Sum-rule bounds on the π polarizability of [CH₂CHCHCH₂]⁻

C₄H₆⁻ is the planar all-trans zigzag CH₂–CH–CH–CH₂, numbered 1 to 4 in that order. Its chain bonds lie in the yz plane at ±30° to +y, with the even atoms towards +z, and all its angles are 120°. Its bonds, and their symmetric copies, are C1–C2 = 1.42, C2–C3 = 1.42 and C–H = 1.09 Å. Ĥ is the Coulomb Hamiltonian of 5 π electrons (26 more are frozen) in 4 orbitals: π₁² π₂² π₃¹ of Hartree–Fock (ROHF) in cc-pVDZ, and the virtual π combination closest to the STO-3G space. Its rounded integrals define a finite-basis problem, not the continuum one. Energies are in Eh, with totals counted from E(ROHF) = −154.843 Eh. The spin-averaged Fock levels are π₁ −0.214 (34% each on C2 and C3), π₂ −0.086 (38% each on C1 and C4), π₃ 0.194 (33% each on C1 and C4) and π₄ 0.579 (38% each on C2 and C3). Percentages are uncertified weights of orbitals on atoms and, below, of vectors in excitations i → a of the ROHF determinant (only the largest are listed).

ψ is the lowest of 10 ²Au states (in C₂h). An excited state n, at ω above it, has strength s = |⟨n|Y|ψ⟩|², where Y sums the electrons' coordinates. Bound α_yy = 2Σs/ω, and likewise α_zz, in atomic units, from the sums m_k = Σsωᵏ, which are expectation values in ψ, and a sharp floor under ω. Bounds are rounded outwards. Widths are taken from the printed bounds; other table entries, intermediate steps and diagnostics use unrounded values.

Y takes ψ into 10 excited ²Bg states, as 59% π₂ → π₃ and 33% π₃ → π₄. The lowest (84% π₂ → π₃) has ω ≥ Δ = 0.140. Both ψ and Δ come from an untimed diagonalization, and are then verified. The sums are m₀ = 7.18788, m₁ = 1.54416, m₂ = 0.372040 and m₃ = 0.108545. Putting every ω at Δ gives Unsöld's α_yy ≤ 2m₀/Δ = 14.376/0.140 ≈ 103. The mean is a₁ = m₁/m₀ = 0.21483, so by convexity α_yy ≥ 14.376/0.21483 ≈ 66.9. With the variance b₁² = m₂/m₀ − a₁² ≈ 0.005608, the worst case is a 2×2 matrix with elements a₁, b₁ and a* that has one level at Δ. That needs a* = 0.140 + 0.005608/(0.21483 − 0.140) ≈ 0.2149, so α_yy ≤ 14.376/(0.21483 − 0.005608/0.2149) ≈ 76.2. From m₃ the true element is a₂ ≈ 0.4952, and 14.376/(0.21483 − 0.005608/0.4952) ≈ 70.6 is a lower bound again. In general the sums through m_2k fix k Lanczos steps, and α_yy = 2m₀/(a₁ − b₁²/(a₂ − b₂²/…)). As the derivatives of 1/ω alternate in sign, this is too low when cut off after a_k (Gauss), and too high when closed by the a* that puts a pole at Δ (Radau):
k | a_k | b_k | a* | α_yy ≥ | ≤ | width/middle
1 | 0.2148 | 0.07489 | 0.2149 | 66.9 | 76.2 | 13%
2 | 0.4952 | 0.2751 | 0.4101 | 70.6 | 73.1 | 3.5%
3 | 0.5442 | 0.2973 | 0.7994 | 72.21 | 72.85 | 0.88%
4 | 0.8793 | 0.1702 | 0.5025 | 72.769 | 72.825 | 0.077%
5 | 0.6425 | 0.1876 | 0.3914 | 72.8115 | 72.8190 | 0.010%

The 5 steps take 0.5 ms. At k = 2, Gauss puts the rounded strengths 6.764 at 0.196 and 0.424 at 0.514, and Radau 2.369 at 0.140, 4.734 at 0.243 and 0.085 at 0.737. The uncertified spectrum's main lines are 2.25 at 0.141 (84% π₂ → π₃) and 4.78 at 0.237 (80% π₃ → π₄). Radau's pole at Δ gives 46% of its bound, and the real level 44% of α_yy. The upper side has 10% of the unrounded slack. The oscillator strengths sum to 2m₁ = 3.09, against 5 active electrons.

Z takes ψ into 10 excited ²Bg states, as 63% π₁ → π₄ and 34% π₂ → π₃. The lowest (84% π₂ → π₃) has ω ≥ Δ = 0.140. Here m₀ = 1.214, so α_zz ≤ 2.427/0.140 ≈ 17.4, and then:
k | a_k | b_k | a* | α_zz ≥ | ≤ | width/middle
1 | 0.4161 | 0.1997 | 0.2844 | 5.83 | 8.80 | 41%
2 | 0.3697 | 0.2090 | 0.6524 | 7.87 | 8.54 | 8.2%
3 | 0.7182 | 0.1455 | 0.4616 | 8.457 | 8.510 | 0.62%
4 | 0.8526 | 0.3412 | 0.4377 | 8.484 | 8.498 | 0.16%

By each table's last row, the difference α_yy − α_zz lies in [64.3135, 64.3350], and its sign is settled at k = 1. At a frequency ν < 0.140, 2/ω becomes 1/(ω − ν) + 1/(ω + ν). At k = 5, the ν² coefficient of α_yy lies in [2324.7, 2329.7], and α_yy(ν) in:
ν | k = 1 | k = 2 | k = 5
0.042 | [69.5, 81.8] | [73.9, 77.7] | [77.228, 77.248]
0.084 | [78.9, 107.4] | [86.1, 97.4] | [96.14, 96.31]
0.13 | [105, 405] | [124, 301] | [266, 285]

Changing C2–C3 from 1.42 Å, with new orbitals:
C2–C3 | Δ | m₀ | a₁ | b₁ | α_yy at k = 1 | at k = 5
1.20 Å | 0.126 | 7.256 | 0.2062 | 0.111 | [70.3, 89.6] | [86.8746, 86.8820]
1.60 Å | 0.146 | 7.423 | 0.2136 | 0.0690 | [69.4, 77.5] | [72.8351, 72.8408]
1.70 Å | 0.146 | 7.653 | 0.2107 | 0.0726 | [72.6, 81.7] | [76.3506, 76.3537]

So α_yy is lower at 1.42 Å than at any other value shown.